Free energy of fully packed loops (the F model) on the square lattice

Each edge of the infinite square lattice is empty (0) or carries a bond (1). A vertex has Boltzmann weight 2 with two bonds in line; 1 with two bonds at a right angle; and is otherwise forbidden. Bound κ = lim Z^(1/N), where Z sums these weights on a rectangle of N vertices, with the outgoing edges free. The free energy per vertex is −kT ln κ.

Bounds are rounded outwards (lower ones down, upper ones up), and the gaps between them come from the printed numbers.

Let λₙ and μₙ be the growth factors of Z per row on an open strip and on a cylinder, with rows of n vertices. Building Z column by column instead uses a matrix S that is symmetric, because the weights are mirror symmetric. Rayleigh's principle for S, with half of a strip as trial vector, gives κ^(n−m) ≥ λₙ/λₘ for even m < n, and tr Sⁿ gives κⁿ ≤ μₙ for even n (Calkin–Wilf).

Each growth factor is the top eigenvalue of a transfer matrix T, in which a row stands for the n edges that lead to the next. Rows equivalent under spatial symmetry or exchanging 0 with 1 form one class. Entry (i, j) sums the weights of all rows of class j that can follow one of class i. Rows that are forbidden, or that nothing can follow, are left out.

With no vertices a row is one free edge, so λ₀ = 2.
Strip of 1, on 0 alone: λ₁ = 4.
Strip of 2, on 00, 01: T = [6 4; 4 2], so λ₂ = 4 + 2√5 ≈ 8.4721.
Cylinder of 2, joined both ways round, on 00, 01: T = [6 0; 0 2], so μ₂ = 6.
Strip of 3, on 000, 001, 010: T = [10 12 2; 6 8 2; 2 4 2] has the characteristic factor x² − 20x + 32, so λ₃ = 10 + 2√17 ≈ 18.246.
Cylinder of 3, on 000, 001: T = [8 6; 2 4], so μ₃ = 10.
Strip of 4, on 0000, 0001, 0010, 0011, 0101, 0110: T = [18 20 4 8 0 8; 10 6 8 10 2 2; 2 8 6 2 2 2; 8 20 4 2 0 8; 0 4 4 0 2 0; 8 4 4 8 0 2] maps (45, 26, 12, 29, 4, 20) to (1770, 1040, 476, 1146, 160, 784), so 784/20 ≤ λ₄ ≤ 160/4. Numerically, λ₄ ≈ 39.561.
Cylinder of 4, on 0000, 0001, 0011, 0101: T = [18 0 16 0; 0 14 0 0; 8 0 10 0; 0 0 0 2], so μ₄ = 26.
Strip of 5, on 00000, 00001, 00010, 00011, 00100, 00101, 00110, 01001, 01010, 01110: T = [34 36 4 24 2 0 24 8 0 8; 18 14 8 22 4 2 16 6 0 2; 2 8 6 10 8 8 2 2 2 4; 12 22 10 20 4 2 14 8 0 8; 2 8 16 8 2 4 4 8 0 8; 0 2 8 2 2 6 0 2 2 4; 12 16 2 14 2 0 14 6 0 2; 4 6 2 8 4 2 6 4 0 0; 0 0 4 0 0 4 0 0 2 2; 8 4 8 16 8 8 4 0 2 2] maps (139, 83, 31, 82, 35, 11, 63, 28, 3, 43) to (11956, 7140, 2676, 7056, 3028, 948, 5412, 2424, 260, 3716), so 5412/63 ≤ λ₅ ≤ 260/3. Numerically, λ₅ ≈ 86.057.
Cylinder of 6, on 000000, 000001, 000011, 000101, 000111, 001001, 001011, 010101: T = [66 0 120 0 0 12 0 0; 0 42 0 0 24 0 16 0; 20 0 70 0 0 12 0 0; 0 0 0 22 0 0 0 0; 0 48 0 0 34 0 16 0; 4 0 24 0 0 10 0 0; 0 16 0 0 8 0 10 0; 0 0 0 0 0 0 0 2] has the characteristic factor x² − 124x + 516, so μ₆ = 62 + 16√13 ≈ 119.69.

Each eigenvalue lies between a Rayleigh quotient and the largest ratio (Tv)ᵢ/vᵢ of a positive vector (Collatz–Wielandt), and what follows uses those enclosures unrounded, or the exact values. The table skips some odd n, takes the best m, and gives the least gap so far in ln κ over the estimated entropy, Δ ≈ 0.33 per vertex.
n | m | κ ≥ | κ ≤ | gap/Δ | time
1 | 0 | 2.0000 | – | – | <0.01 s
2 | 0 | 2.0581 | 2.4495 | 53% | <0.01 s
3 | 2 | 2.1536 | – | 39% | <0.01 s
4 | 2 | 2.1609 | 2.2582 | 13% | <0.01 s
5 | 4 | 2.1753 | – | 11% | <0.01 s
6 | 4 | 2.1772 | 2.2200 | 5.9% | <0.01 s
8 | 6 | 2.1825 | 2.2063 | 3.3% | <0.01 s
10 | 8 | 2.1847 | 2.1999 | 2.1% | 0.02 s
12 | 10 | 2.1859 | 2.1965 | 1.5% | 0.04 s
14 | 12 | 2.1866 | 2.1943 | 1.1% | 0.2 s
16 | 14 | 2.1870 | 2.1930 | 0.83% | 0.8 s

Parity matters here: μ₃^(1/3) = 2.154 is below κ.

Altogether 0.7825 ≤ ln κ ≤ 0.7853. With all weights raised to the powers 1 ∓ 0.2, μ₁₆ gives κ ≤ 2.0103 and κ ≤ 2.4212. As ln κ is convex in that power, chords to κ ≥ 2.1870 bound its slope, the mean log weight per vertex: 0.421 ≤ ⟨ln w⟩ ≤ 0.509. So the entropy has 0.273 ≤ ln κ − ⟨ln w⟩ ≤ 0.365.